Building the Kantorovich potential of four electrons on 7 sites of a triangular lattice

A finite lattice model has four electrons, at most one per site. Along two unit vectors at 60°, the sites are A (1,0), B (0,1), C (1,1), D (2,1), E (0,2), F (1,2), G (2,2):

   A
  B C D
   E F G

The screened pair energy 120 exp(−r/2)/r is rounded to w = 73, 29, 22, 12 at squared distances r² = 1, 3, 4, 7. The mean occupations are ρ = A 0.4, B 0.55, C 0.95, D 0.4, E 0.95, F 0.55, G 0.2. A plan is a mixture of configurations (lists of occupied sites) with these means, and V is the least mean repulsion of any plan. No quantum state with these occupations has less.

The pair energies are
   B  C  D  E  F  G
A 73 73 29 29 22 12
B    73 22 73 29 12
C       73 73 73 29
D          29 73 73
E             73 22
F                73

Given any potential u on the sites, call a configuration's repulsion minus its sum of u its net energy. If c is the lowest of the 35 net energies, averaging gives V ≥ c + Σ u_i ρ_i. Start from the Hartree potential Σ_{j≠i} w_ij ρ_j, rounded: u = A 163, B 195, C 214, D 175, E 177, F 207, G 129. The lowest is ABDF, with c = 248 − 163 − 195 − 175 − 207 = −492, so V ≥ −492 + 753.55 = 261.55.

If every lowest configuration has at most k electrons in a set S, but ρ(S) > k, raising u on S by δ gains δ(ρ(S) − k), until a fuller configuration ties. Each step scans many sets for an S with a large gain. It lists the configurations that are lowest, then one that ties with them soonest and its present net energy.
1. S = CEF has ρ = 2.45 but gets 1 from ABDF. ADEF has 2 there, at 255 − 163 − 175 − 177 − 207 = −467, so δ = 25. Now u = (163, 195, 239, 175, 202, 232, 129), c = −517, V ≥ 297.8.
2. S = CE has ρ = 1.9 but gets at most 1 from ABDF, ADEF. ACEG has 2 there, at 238 − 163 − 239 − 202 − 129 = −495, so δ = 22. Now u = (163, 195, 261, 175, 224, 232, 129), c = −539, V ≥ 317.6.
3. S = BCDE has ρ = 2.85 but gets 2 from ACEG, ADEF. BCEG has 3 there, at 282 − 195 − 261 − 224 − 129 = −527, so δ = 12. Now u = (163, 207, 273, 187, 236, 232, 129), c = −563, V ≥ 327.8.
4. S = CDEFG has ρ = 3.05 but gets 3 from ACEG, ADEF, BCEG, BDEF. CDEF has 4 there, at 394 − 273 − 187 − 236 − 232 = −534, so δ = 29. Now u = (163, 207, 302, 216, 265, 261, 158), c = −650, V ≥ 329.25.
5. S = ABCF has ρ = 2.45 but gets 2 from ACEG, ADEF, BCEG, BDEF, CDEF. ACEF has 3 there, at 343 − 163 − 302 − 265 − 261 = −648, so δ = 2. Now u = (165, 209, 304, 216, 265, 263, 158), c = −654, V ≥ 330.15.
6. S = ABCD has ρ = 2.3 but gets 2 from ACEF, ACEG, ADEF, BCEG, BDEF, CDEF. BCDE has 3 there, at 343 − 209 − 304 − 216 − 265 = −651, so δ = 3. Now u = (168, 212, 307, 219, 265, 263, 158), c = −660, V ≥ 331.05.
7. S = BCF has ρ = 2.05 but gets at most 2 from ACEF, ACEG, ADEF, BCDE, BCEG, BDEF, CDEF. BCDF has 3 there, at 343 − 212 − 307 − 219 − 263 = −658, so δ = 2. Now u = (168, 214, 309, 219, 265, 265, 158), c = −664, V ≥ 331.15.

The lowest configurations can now be mixed into ρ, and such a plan attains the bound:
probability | configuration | repulsion | sum of u
0.4 | ACEF | 73 + 29 + 22 + 73 + 73 + 73 = 343 | 1007
0.25 | BCDE | 73 + 22 + 73 + 73 + 73 + 29 = 343 | 1007
0.2 | BCEG | 73 + 73 + 12 + 73 + 29 + 22 = 282 | 946
0.05 | BCDF | 73 + 22 + 29 + 73 + 73 + 73 = 343 | 1007
0.05 | BDEF | 22 + 73 + 29 + 29 + 73 + 73 = 299 | 963
0.05 | CDEF | 73 + 73 + 73 + 29 + 73 + 73 = 394 | 1058
Hence V = 0.4·343 + 0.25·343 + 0.2·282 + 0.05·343 + 0.05·299 + 0.05·394 = 331.15, which is 45.88 below the mean field, Σ_{i<j} w_ij ρ_i ρ_j ≈ 377.03. Relative to that 45.88, the gap was 152% initially, 30% after step 2, 4.1% after step 4 and 0.22% after step 6.

An error in the potential leaves the bound valid, at this price:
change | a lowest configuration | change in c | change in Σ u_i ρ_i | loss
u_C + 5 | ACEF | −5 | 4.75 | 0.25
u_C − 5 | BDEF | 0 | −4.75 | 4.75
u_E + 5 | ACEF | −5 | 4.75 | 0.25
u_E − 5 | BCDF | 0 | −4.75 | 4.75
u_B + 5 | BCDE | −5 | 2.75 | 2.25
u_B − 5 | ACEF | 0 | −2.75 | 2.75
u_F + 5 | ACEF | −5 | 2.75 | 2.25
u_F − 5 | BCDE | 0 | −2.75 | 2.75